A moment bootstrap for the extended Hubbard model on a chain with four-rings and four sites per cell at n = 1

Spin-½ electrons move on an infinite one-dimensional lattice with sites A, B, C and D in each cell. Each cell's bonds, with the far end's cell offset in brackets, are of five types:
  α: A–B, C–D(1)
  β: A–D
  γ: B–C
  δ: A–D(1)
  ζ: D–A(1)
Coordination numbers are 4 for A and D, and 2 for B and C.

  H = Σ_bonds [−t T_ij + V q_i q_j] + Σ_sites (U/2) q_i²,

with T_ij = Σ_σ (c†_iσ c_jσ + h.c.) and q_i = n_i − 1. Here t = 1, V = 0.5 and U = 2. There is n = 1 electron per site, and e is the ground-state energy per site. Which families of operators raise the lower bound on e most?

Bounds on e are rounded outwards (lower ones down, upper ones up). Gaps and percentages come from the rounded bounds.

For any operators O_a, the matrix ⟨O_a† O_b⟩ is positive semidefinite. The expectation values (moments) of a ground state averaged over the symmetries of H, particle–hole included, obey this. So the least energy of all symmetric moments that do, and that have the given density, is a lower bound, which a sum of squares certifies. Sites are named by position, so B1 is site B of cell 1. The equations of motion
  [c↑(A1), H] = −[c↑(D0) + c↑(B1) + c↑(D1) + c↑(D2)] + 2(n↓(A1) − ½) c↑(A1) + 0.5 [q(D0) + q(B1) + q(D1) + q(D2)] c↑(A1),
  [c↑(B0), H] = −[c↑(A0) + c↑(C0)] + 2(n↓(B0) − ½) c↑(B0) + 0.5 [q(A0) + q(C0)] c↑(B0)
suggest which O to try.

Positive density matrices on single bonds, kept throughout, give e ≥ −2.8777. At that optimum the amplitudes g = ⟨c†_i↑ c_j↑⟩ around site A have Σg² = 4 × 0.4996² ≈ 0.998, above Pauli's limit ⟨n↑⟩(1 − ⟨n↑⟩) = 0.500 × 0.500 ≈ 0.250. Operators are taken from windows: those of radius 0 to 3, counted in bonds, around the site B0 hold 1, 3, 6 and 12 sites. Taking as O every c_i and c†_i in the largest window gives −1.4049. That optimum has Σg² = 0.276² + 0.228² + 0.096² + 0.258² ≈ 0.204. The site is empty, spin up, spin down or doubly occupied with probabilities 0.048, 0.452, 0.452 and 0.048, for which Cauchy–Schwarz allows 0.452(√0.048 + √0.048)² ≈ 0.087, so no state has these moments. Adding b_iσ = (2n_i,−σ − 1)c_iσ gives −1.3193. With windows of radius 0, 1, 2 and 3 this bound is −2.8777, −2.4961, −1.4331 and −1.3193.

Upper bounds come from trial states. Uncorrelated sites, filled at random so as to minimize just the on-site terms, have energy 0. A Hartree–Fock state (local spins up to 0.16, hardly any net spin) gives e ≤ −1.0172. Matrix-product states of bond dimension 16, 40 and 100 give e ≤ −1.0088, −1.0430 and −1.0546. A gap is the distance from a lower bound to −1.0546, relative to the energy 1.0546 gained over the uncorrelated sites.

Each round now tries every remaining family and keeps the best. One-site operators fill the window of radius 3, and the others that of radius 2, which has 6 bonds. Here a pair i, j is a bond; a triple i, j, k is any three connected sites; l is two bonds from i; S is the spin. Adjoints and all spin components are included. The 4-site ρ is the density matrix of the sites A0 B0 C0 D1 and A0 D0 A1 D1. A ground state also has ⟨[H, O]⟩ = 0, which is tried for number-conserving O of low degree whose equation needs no new moments. Trials above a size limit were skipped. Each entry is the rise of the rounded lower bound, in percent of the distance 0.2647 from −1.3193 to the upper bound, and 0 stands for anything under 0.05.
family | new moments at first | round 1 | round 2 | round 3 | round 4 | round 5 | round 6
{n_i, n_i², S_i, c†_i c_j} | 154 | 25.6 | 0.8 | 2.3 | 0.2 | 0 | 0
{c_i c_i, c_i c_j} | 49 | 0 | 0 | 0 | 0 | 0 | 0
q_i c_j | 107 | 52.8 | kept | kept | kept | kept | kept
S_i c_j | 118 | 10.9 | 7.4 | 4.1 | 4.0 | kept | kept
c†_i c_j c_j | 100 | 0.3 | 2.2 | 1.0 | 0.8 | 0.9 | 0.8
S_i b_j | 118 | 9.0 | 1.3 | 2.3 | 0.7 | not tried | not tried
c†_i c_j c_k | 609 | 2.3 | 10.9 | 5.7 | kept | kept | kept
q_i q_j c_k | 524 | 0 | 2.8 | 0.9 | not tried | not tried | not tried
S_i c_l | 155 | 0.6 | 4.5 | 1.0 | not tried | not tried | not tried
S_i S_l | 43 | 0 | 0 | 0 | 0 | 0 | 0
4-site ρ | 520 | 39.1 | 11.1 | kept | kept | kept | kept
⟨[H, O]⟩ = 0 | 0 | no equations | 0.6 | 2.2 | 2.6 | 2.2 | kept
Once q_i c_j is in, the gain from c†_i c_j c_k grows from 2.3% to 10.9%. Once q_i c_j is in, the gain from S_i c_l grows from 0.6% to 4.5%. Most of what 4-site ρ offered in round 1 is also supplied by q_i c_j. Most of what {n_i, n_i², S_i, c†_i c_j} offered in round 1 is also supplied by q_i c_j.

In the ladder each row adds to those above it. The last columns are some uncertified means at one optimum. Sums and limits use their unrounded values.
added | moments | largest matrix | seconds for this solve alone | lower bound | gap | T_ij on α | T_ij on β | T_ij on δ | T_ij on ζ | S_i·S_j on α | Σg² | its Cauchy–Schwarz limit
bonds only | 32 | 4 | <0.1 | −2.8777 | 173% | 1.998 | 1.998 | 1.998 | 1.998 | −0.391 | 0.998 | 0.250
c_i | 42 | 12 | <0.1 | −1.4049 | 33% | 1.103 | 0.911 | 0.386 | 1.031 | −0.630 | 0.204 | 0.087
b_i | 78 | 24 | <0.1 | −1.3193 | 25% | 1.009 | 0.916 | 0.396 | 1.074 | −0.245 | 0.198 | 0.245
q_i c_j | 185 | 36 | <0.1 | −1.1795 | 12% | 0.948 | 0.862 | 0.546 | 1.011 | −0.258 | 0.185 | 0.241
4-site ρ | 680 | 36 | 1 | −1.1500 | 9.0% | 0.931 | 0.861 | 0.480 | 1.071 | −0.252 | 0.187 | 0.240
c†_i c_j c_k | 1298 | 90 | 2 | −1.1348 | 7.6% | 0.952 | 0.856 | 0.460 | 1.079 | −0.183 | 0.188 | 0.241
S_i c_j | 1444 | 102 | 3 | −1.1241 | 6.6% | 0.953 | 0.878 | 0.455 | 1.052 | −0.175 | 0.187 | 0.242
⟨[H, O]⟩ = 0 | 1444 | 102 | 3 | −1.1183 | 6.0% | 0.912 | 0.942 | 0.388 | 1.050 | −0.166 | 0.186 | 0.241
c†_i c_j c_j | 1586 | 114 | 4 | −1.1163 | 5.9% | 0.913 | 0.938 | 0.392 | 1.049 | −0.167 | 0.185 | 0.242
A spin with four neighbours has Σ_j S_i·S_j ≥ −1.5. In the row '4-site ρ', site A holds a spin with probability 0.600, which allows −0.900, yet the sum is −1.000. The later rows respect this to 0.01 at that site.

From the bound −1.1163 after round 6, leaving out c_i costs 0.0799; q_i c_j costs 0.0562; b_i costs 0.0153; c†_i c_j c_k costs 0.0110; S_i c_j costs 0.0091; ⟨[H, O]⟩ = 0 costs 0.0055; c†_i c_j c_j costs 0.0020; 4-site ρ costs 0.0019.

The gap 0.0617 of the best bound splits among the terms of H by the difference of their uncertified means:
term | coefficient per site | mean in the bound | in the best trial state | part of the gap
q_i² on A and D | 0.5 | 0.4102 | 0.4153 | 0.0026
q_i² on B and C | 0.5 | 0.3446 | 0.3791 | 0.0173
T_ij on α bonds | −0.5 | 0.9131 | 1.0738 | −0.0804
q_i q_j on α bonds | 0.25 | −0.1307 | −0.1403 | −0.0024
T_ij on β bonds | −0.25 | 0.9377 | 1.0659 | −0.0321
q_i q_j on β bonds | 0.125 | −0.1727 | −0.1391 | 0.0042
T_ij on γ bonds | −0.25 | 1.3127 | 1.2053 | 0.0269
q_i q_j on γ bonds | 0.125 | −0.1959 | −0.1710 | 0.0031
T_ij on δ bonds | −0.25 | 0.3916 | 0.2056 | 0.0465
q_i q_j on δ bonds | 0.125 | −0.1047 | −0.0290 | 0.0095
T_ij on ζ bonds | −0.25 | 1.0494 | 0.8232 | 0.0566
q_i q_j on ζ bonds | 0.125 | −0.1792 | −0.0998 | 0.0099

Result: −1.1163 ≤ e ≤ −1.0546, a gap of 5.9%. The best mean-field energy found, −1.0172, is too high by 0.0374 to 0.0991.